A Landau-level droplet of eight spin-polarized fermions at L = 43 with Coulomb repulsion: bounds from smaller clusters

Eight spin-polarized fermions in the plane are restricted to one Landau level, with orbitals of angular momentum 0, 1, 2, … and total angular momentum L = 43, which leaves 146 states. A pair of relative angular momentum m (odd) has the energy V_m = (2m − 1)!!/(2m)!!, which is 1/r in the lowest level, scaled. Bound the least interaction energy E.

Bounds are rounded outwards (lower ones down, upper ones up), the certificate's constant down, and the first term of each S(x) up. Gaps come from the printed numbers.

The energy is Σ V_m n_m, where n_m ≥ 0 is the mean number of pairs with that m, so conditions on the n_m bound it from below. The m of the 28 pairs sum to 8/2 times the part of L that isn't in the centre of mass, so Σ m n_m ≤ 8·43/2 = 172, a mean m ≤ 43/7. The optimum, on the convex hull of V_m, is n₅ = 12 and n₇ = 16, with V₅ = 63/256 and V₇ = 429/2048, so E ≥ 12·(63/256) + 16·(429/2048) → 6.30.

The guiding-centre structure factor at wave number √x is a mean square. Averaged over directions, that says S(x) = 4 exp(x/2) + Σ n_m L_m(x) ≥ 0, with Laguerre's L_m. With the first term rounded up, that optimum has S(0.6) ≈ 5.4 + 12·(−0.534) + 16·(−0.504) ≈ −9.1. Imposing it at 19 points up to x = 5 gives 7.40, at n₁ ≈ 1.59, n₃ ≈ 14.89, n₉ ≈ 4.43, n₁₁ ≈ 3.18 and n₁₃ ≈ 3.92 (rounded afterwards). The rounded certificate is V_m ≥ 0.4624 − 0.0238 m + 0.212 L_m(0.6) + 0.0158 L_m(1.5) + 0.0162 L_m(2) for m = 1, 3, …, 43, so E ≥ 28·0.4624 − 0.0238·172 − 0.212·5.4 − 0.0158·8.47 − 0.0162·10.88 ≥ 7.39. The unrounded certificate, which isn't printed, proves the stronger 7.40.

Clusters give another bound. Let e_k(M) be the least energy of k particles with angular momentum M. Any k of the eight have the same energy per pair as the whole, and a mean internal M ≤ 43(k − 1)/7, so the lower convex hull of e_k over all M ≤ 43 bounds that energy. Only M near the mean are listed, but the hull also takes in the others, bounded by diagonalization or by the hull for k − 1.
k = 3, mean M ≤ 86/7: for M = 8 to 17, e₃ ≥ 0.9651, 0.8085, 0.8085, 0.7785, 0.6986, 0.6986, 0.6823, 0.6234, 0.6234, 0.6117. The hull rests on M = 12 and 15, so E ≥ (28/3)·[(19/21)·0.6986 + (2/21)·0.6234] ≥ 6.45.
k = 4, mean M ≤ 129/7: for M = 14 to 23, e₄ ≥ 1.6933, 1.6933, 1.6519, 1.6131, 1.4733, 1.4733, 1.4423, 1.4038, 1.3289, 1.3289. The hull rests on M = 18 and 22, so E ≥ (28/6)·[(25/28)·1.4733 + (3/28)·1.3289] ≥ 6.80.
k = 5, mean M ≤ 172/7: for M = 20 to 29, e₅ ≥ 2.8624, 2.8624, 2.7417, 2.7221, 2.6774, 2.5357, 2.5227, 2.4924, 2.4533, 2.4124. The hull rests on M = 20 and 25, so E ≥ (28/10)·[(3/35)·2.8624 + (32/35)·2.5357] ≥ 7.17.
k = 6, mean M ≤ 215/7: for M = 26 to 35, e₆ ≥ 4.4093, 4.2807, 4.2807, 4.1642, 4.0251, 4.02, 3.9824, 3.8574, 3.8388, 3.7117. The hull rests on M = 30 and 35, so E ≥ (28/15)·[(6/7)·4.0251 + (1/7)·3.7117] ≥ 7.42.
k = 7, mean M ≤ 258/7: for M = 32 to 41, e₇ ≥ 6.1825, 6.0436, 6.0415, 5.9215, 5.8204, 5.8029, 5.6758, 5.5467, 5.5467, 5.4548. The hull rests on M = 33 and 39, so E ≥ (28/21)·[(5/14)·6.0436 + (9/14)·5.5467] ≥ 7.63.

From above, the best single configuration, in the orbitals 1, 3, 4, 5, 6, 7, 8, 9, has n₁, n₃, …, n₁₅ ≈ 6.50, 4.44, 4.04, 4.14, 3.13, 2.68, 1.75, 0.96 and, from all its unrounded n_m, E ≤ 7.99. Diagonalization gives 5.31, 6.17, 5.34, 3.59, 2.16, 1.48, 1.36, 1.21 and E ≤ 7.87.
bound | largest matrix | E ≥ | gap/7.87 | time
pairs | 1 | 6.30 | 20% | –
pairs and S(x) | 1 | 7.40 | 6.0% | 20 ms
k = 3 | 24 | 6.45 | 18% | 20 ms
k = 4 | 136 | 6.80 | 14% | 50 ms
k = 5 | 480 | 7.17 | 8.9% | 0.3 s
k = 6 | 931 | 7.42 | 5.7% | 0.9 s
k = 7 | 522 | 7.63 | 3.0% | 0.2 s

For L = 40 to 45, the best of these methods, rerun at each L, put E in [7.91, 8.10], [7.82, 8.01], [7.72, 7.88], [7.63, 7.87], [7.53, 7.77], [7.44, 7.67].